A renormalized lower bound for a spin-½ chain with XXZ, XYY and X terms

Each site n ∈ ℤ has a spin ½, with Pauli matrices Xₙ, Yₙ, Zₙ, and

H = Σₙ [XₙXₙ₊₁Zₙ₊₂ + XₙYₙ₊₁Yₙ₊₂ − Xₙ].

Bound the ground-state energy per site, e, by consistent marginals that a matrix-product tensor compresses.

Bounds are rounded outwards (lower ones down, upper ones up). Gaps come from the printed numbers.

Take the matrix-product state with A(↑) = [[6, −3], [−3, −2]] and A(↓) = [[9, 2], [2, −3]]. On the entries 11, 12, 22 of a symmetric M, its transfer map M → ΣAMAᵀ is [[117, 0, 13], [0, −26, 0], [13, 0, 13]], with leading eigenvalue 65 + 13√17 ≈ 118.60. Contracting with the fixed point [[0.890, 0], [0, 0.110]] (shown rounded) on both sides gives ⟨XₙXₙ₊₁Zₙ₊₂⟩ = −0.2810, ⟨XₙYₙ₊₁Yₙ₊₂⟩ = −0.1926 and ⟨Xₙ⟩ = 0.8740, so e ≤ −1.3476. Bond dimension χ = 48 gives e ≤ −1.36541. The best product state found has −1.25344, which puts the correlation energy at about 0.11197. Gaps to −1.36541, in brackets below, are fractions of that.

Minimizing the energy over density matrices of a window whose left and right marginals agree gives e ≥ −1.838 on 3 sites (422%), −1.494 on 4 (115%), −1.3710 on 5 (5.0%), −1.3682 on 6 (2.5%) and −1.36566 on 7 (0.22%), the last in 3 s.

Beyond six sites, keep only ω = (1⊗W⊗1)ρ(1⊗W⊗1)ᵀ, of side 4χ², where W sends the inner spins to the product of their matrices: ↑↑ → [[45, −12], [−12, 13]], ↑↓ → [[48, 21], [−31, 0]], ↓↑ → [[48, −31], [21, 0]], ↓↓ → [[85, 12], [12, 13]], and so on. If R and L multiply in one more spin's matrix on the right and on the left, the next length's ω′ ⪰ 0 has tr_right ω′ = (1⊗R)ω(1⊗R)ᵀ and tr_left ω′ = (L⊗1)ω(L⊗1)ᵀ. The true state meets all these conditions whatever the tensor, so each entry below is a lower bound on e. A column ends when it stalls, closes the gap or grows costly.

sites | side of ρ | the tensor above | a χ = 3 tensor with energy −1.3635 | a χ = 4 tensor with energy −1.36491
8 | 256 | −1.3665 (0.97%), 0.3 s | −1.36606 (0.58%), 1 s | −1.36572 (0.28%), 4 s
12 | 4096 | −1.3665 (0.97%), 0.5 s | −1.36601 (0.54%), 2 s | −1.36564 (0.21%), 15 s
16 | 65536 | not run | −1.36601 (0.54%), 3 s | −1.36563 (0.20%), 30 s
24 | 2²⁴ | not run | not run | −1.36563 (0.20%), 75 s

Compression leaves a gap of 0.00022 at best in this table, 1.1 times smaller than the 0.00025 of seven full sites. A random χ = 2 tensor gives −1.3680 (2.3%) on 12 sites. Altogether −1.36563 ≤ e ≤ −1.36541. The lower bound comes from the table's entry for 24 sites and χ = 4, and the upper from the state with χ = 48, by separate certificates that are not printed.

uncertified mean | optimum on 24 sites, χ = 4 | a trial state of large χ
XₙXₙ₊₁Zₙ₊₂ | −0.2983 | −0.2970
XₙYₙ₊₁Yₙ₊₂ | −0.2398 | −0.2390
Xₙ | 0.8276 | 0.8294